The magnetization curve of the spin-1 Heisenberg period-three chain

Each cell n ∈ ℤ has spins aₙ, bₙ and cₙ of length 1 (ħ = 1), and

H = H₀ − h Sᶻ_total, with H₀ = Σₙ [aₙ·bₙ + 2 bₙ·cₙ + 1.5 cₙ·aₙ₊₁].

Bound M, the ground state's Sᶻ per cell, for h ≥ 0.

Bounds on energies, M and h are rounded outwards (lower ones down, upper ones up). Widths come from the printed bounds.

Let e(h) be the ground-state energy per cell. At h = 3.5, the translates of

K = 0.5 a₁·b₁ + 0.5 a₂·b₂ + 2 b₁·c₁ + 1.5 c₁·a₂ − 0.5 aᶻ₁ − 3 aᶻ₂ − 3 bᶻ₁ − 0.5 bᶻ₂ − 3.5 cᶻ₁

add up to H. The lowest sectors of K begin at −8.408 for total Sᶻ = 0 (51 states), −8.676 for 1 (45), −8.8004 for 2 (30) and −8.762 for 3 (15). So e(3.5) ≥ −8.801.

Below, L ≤ e comes in the same way from clusters of up to seven spins, with optimized weights. These are separate certificates, which are not printed, and L(3.5) = −8.688 improves on the bound from K. A matrix-product state with ⟨H₀⟩ ≤ ε and magnetization m (both rounded safely) gives e ≤ U = ε − hm, rounded up. Reversing all spins shows that M ≥ 0 for h > 0. A ground state at h is a trial state at h′, so (h′ − h)M ≤ U(h) − L(h′), and the best h′ on each side gives the last column. A cluster certificate proves M = 3 for h > 6.145.

h | ε | m | U | L | proved M
0 | −6.3649 | 0 | −6.3649 | −6.424 | within ±0.20
0.5 | −6.3449 | 0.0409 | −6.3653 | −6.46 | 0 to 0.43
1 | −6.1292 | 0.3378 | −6.467 | −6.581 | 0.04 to 0.65
1.5 | −5.8126 | 0.5914 | −6.6997 | −6.789 | 0.23 to 0.89
2 | −5.394 | 0.8306 | −7.0552 | −7.147 | 0.53 to 1.05
2.5 | −5.0329 | 1 | −7.5329 | −7.583 | 0.77 to 1.15
3 | −5.0329 | 1 | −8.0329 | −8.104 | 0.89 to 1.32
3.5 | −3.9415 | 1.3377 | −8.6234 | −8.688 | 1.04 to 1.62
4 | −2.7872 | 1.6451 | −9.3676 | −9.433 | 1.35 to 1.90
4.5 | −1.2897 | 2 | −10.2897 | −10.317 | 1.71 to 2.05
5 | −1.2897 | 2 | −11.2897 | −11.313 | 1.94 to 2.12
5.5 | −0.0538 | 2.2289 | −12.3127 | −12.345 | 1.99 to 2.50
6 | 2.4774 | 2.6681 | −13.5312 | −13.562 | 2.37 to 2.94
6.5 | 4.5 | 3 | −15 | −15 | 3

The trial states stay at m ≈ 1 (1/3 of saturation) from h = 2.5 to 3, but with U − L up to 0.0711 there, M is held only loosely. The trial state at h = 2.5 has, averaged over n, ⟨aᶻₙ⟩ = 0.658, ⟨bᶻₙ⟩ = 0.443, ⟨cᶻₙ⟩ = −0.101, ⟨aₙ·bₙ⟩ = −0.216, ⟨bₙ·cₙ⟩ = −1.540 and ⟨cₙ·aₙ₊₁⟩ = −1.158.

The trial states stay at m ≈ 2 (2/3 of saturation) from h = 4.5 to 5, but with U − L up to 0.0273 there, M is held only loosely. The trial state at h = 4.5 has, averaged over n, ⟨aᶻₙ⟩ = 0.858, ⟨bᶻₙ⟩ = 0.667, ⟨cᶻₙ⟩ = 0.475, ⟨aₙ·bₙ⟩ = 0.292, ⟨bₙ·cₙ⟩ = −0.672 and ⟨cₙ·aₙ₊₁⟩ = −0.158.

At h = 3, the rows 2.5 and 3.5 give (−7.583 + 8.0329)/0.5 ≤ M ≤ (−8.0329 + 8.688)/0.5. That interval depends on the cluster (a run of sites in the order a₁, b₁, c₁, a₂, …) as follows. The row a₁…b₂ beats the −8.801 of K on the same cluster, because K has simple weights in place of the optimal ones.

best of up to three clusters of each length, by the sum of both L | L(2.5) | L(3.5) | M(3) | width, as a part of saturation | time
a₁…a₂ | −7.727 | −8.957 | 0.61 to 1.85 | 41% | 0.06 s
a₁…b₂ | −7.69 | −8.78 | 0.68 to 1.50 | 27% | 0.2 s
b₁…a₃ | −7.642 | −8.707 | 0.78 to 1.35 | 19% | 0.4 s
first table (up to 7 spins) | −7.583 | −8.688 | 0.89 to 1.32 | 14% | 0.9 s

The rounded table can't prove an exactly flat plateau, but it limits how wide one can be. A state of magnetization M has ⟨H₀⟩ ≥ L + hM for every row of the first table. To be a ground state it must lie at or below every trial energy, which is possible only between the fields listed here for chosen values of M.

M | ⟨H₀⟩ ≥ | lowest h | highest h
0 | −6.424 | 0 | (−6.1292 + 6.424)/0.3378 ≤ 0.88
1 | −5.083 | (−5.083 + 5.394)/(1 − 0.8306) ≥ 1.83 | (−3.9415 + 5.083)/(1.3377 − 1) ≤ 3.39
2 | −1.313 | (−1.313 + 2.7872)/(2 − 1.6451) ≥ 4.15 | (−0.0538 + 1.313)/(2.2289 − 2) ≤ 5.51